Six quantum particles joined as a network of 8 bonds: bounds from springs

Six distinguishable particles of mass 1 move in the two-dimensional continuum at zero total momentum. They are bonded along 12, 13, 14, 15, 23, 24, 34, 46, and H = Σpᵢ²/2mᵢ + Σ_bonds v(r), with ħ = 1. Bound the ground-state energy E for v = −1/r and v = r^(3/2).

Bounds are rounded outwards (lower ones down, upper ones up), and the constants in their formulas in the safe direction; error margins can move even an exact value by one in its last digit. Percentages come from the printed numbers.

If the kinetic energy is at least Σap², with each p conjugate to its bond, then E is at least the sum of the lowest levels e(a) of ap² + v. The naive split divides each particle's 1/2m equally among its bonds. Any springs kr²/2 on the bonds give a split that wastes nothing: if their ground state has ⟨r²⟩ = D on a bond, then a = kD²/2 and p = Σₗ⟨rₗ·r⟩pₗ/⟨r²⟩ (optimized Hall–Post). In the tables D, a and e are rounded down in turn, and sums count each bond of a row. For k = 1 the normal modes' z = ω² solve (z − 4)(z² − 6z + 4)(z² − 6z + 6) = 0, and are 0.764, 1.27, 4, 4.73, 5.24, so Σω = ΣD ≈ 8.46.
bonds | naive a | D | a
12, 13, 24, 34 | 1/8 + 1/6 = 7/24 | 0.975567 | 0.475865
14 | 1/8 + 1/8 = 1/4 | 0.948683 | 0.449999
15, 46 | 1/8 + 1/2 = 5/8 | 1.306342 | 0.853264
23 | 1/6 + 1/6 = 1/3 | 0.999999 | 0.499999

For v = −1/r, scaling gives e(a) = −1/a. The best springs obey k ∝ 1/D^(3/2), solved by iteration (0.07 s) and rounded.
bond | naive e | e at k = 1 | tuned k | D | a | e
12 (×4) | −3.429 | −2.102 | 0.98 | 1.0012 | 0.4911 | −2.037
14 | −4.000 | −2.223 | 1 | 0.9853 | 0.4854 | −2.061
15 (×2) | −1.600 | −1.172 | 0.25 | 2.4863 | 0.7727 | −1.295
23 | −3.000 | −2.001 | 0.95 | 1.0179 | 0.4921 | −2.033
Summing over bonds gives E ≥ −23.916 (naive), −14.976 (k = 1) and −14.832 (tuned k). Parabolas α + 1.08 kr²/2 that touch v lie above it, so envelope theory gives Σα + Σω ≤ −11.105 + 7.121 × √1.08, and E ≤ −3.704. A Gaussian with variances sD has ⟨H⟩ ≤ 1.7802/s − 9.1045/√s, so E ≤ −11.640 at s = 0.153. Write it as exp(−ρ²/4s). Any function of this hyperradius ρ sees at most −0.71208∇² − 26.566/ρ in 10 dimensions, the operator that reproduces those terms, so E ≤ −12.235. A sum of 50 Gaussians reaches −13.420 (9.5 s).
Thus −14.832 ≤ E ≤ −13.420. Relative to the best upper bound, the three splits fall short by 78%, 12% and 11%, and the envelope misses by 72%. Tuning the springs closes 9% of the gap left at k = 1.

For v = r^(3/2), scaling gives e(a) ≥ 1.88446 a^(3/7). The best springs obey k ∝ 1/D^(1/4), solved by iteration (0.04 s) and rounded.
bond | naive e | e at k = 1 | tuned k | D | a | e
12 (×4) | 1.111 | 1.370773 | 0.99 | 0.981156 | 0.476520 | 1.371581
14 | 1.040 | 1.338330 | 1 | 0.953844 | 0.454909 | 1.344569
15 (×2) | 1.540 | 1.760561 | 0.91 | 1.365213 | 0.848031 | 1.755926
23 | 1.176 | 1.400147 | 0.99 | 1.005037 | 0.499999 | 1.400147
Summing over bonds gives E ≥ 9.740 (naive), 11.742691 (k = 1) and 11.742892 (tuned k). Parabolas α + 1.62 kr²/2 that touch v lie above it, so envelope theory gives Σα + Σω ≤ 1.748 + 8.319 × √1.62, and E ≤ 12.337. A Gaussian with variances sD has ⟨H⟩ ≤ 2.07973/s + 13.0429 s^(3/4), so E ≤ 11.7552 at s = 0.413. Functions of its hyperradius see at most −0.831892∇² + 2.36251 ρ^(3/2) in 10 dimensions, so E ≤ 11.7515. A sum of 50 Gaussians reaches 11.7469 (15 s).
Thus 11.742892 ≤ E ≤ 11.7469. Relative to the best upper bound, the three splits fall short by 17%, 0.036% and 0.034%, and the envelope misses by 5.0%. Tuning the springs closes 5% of the gap left at k = 1.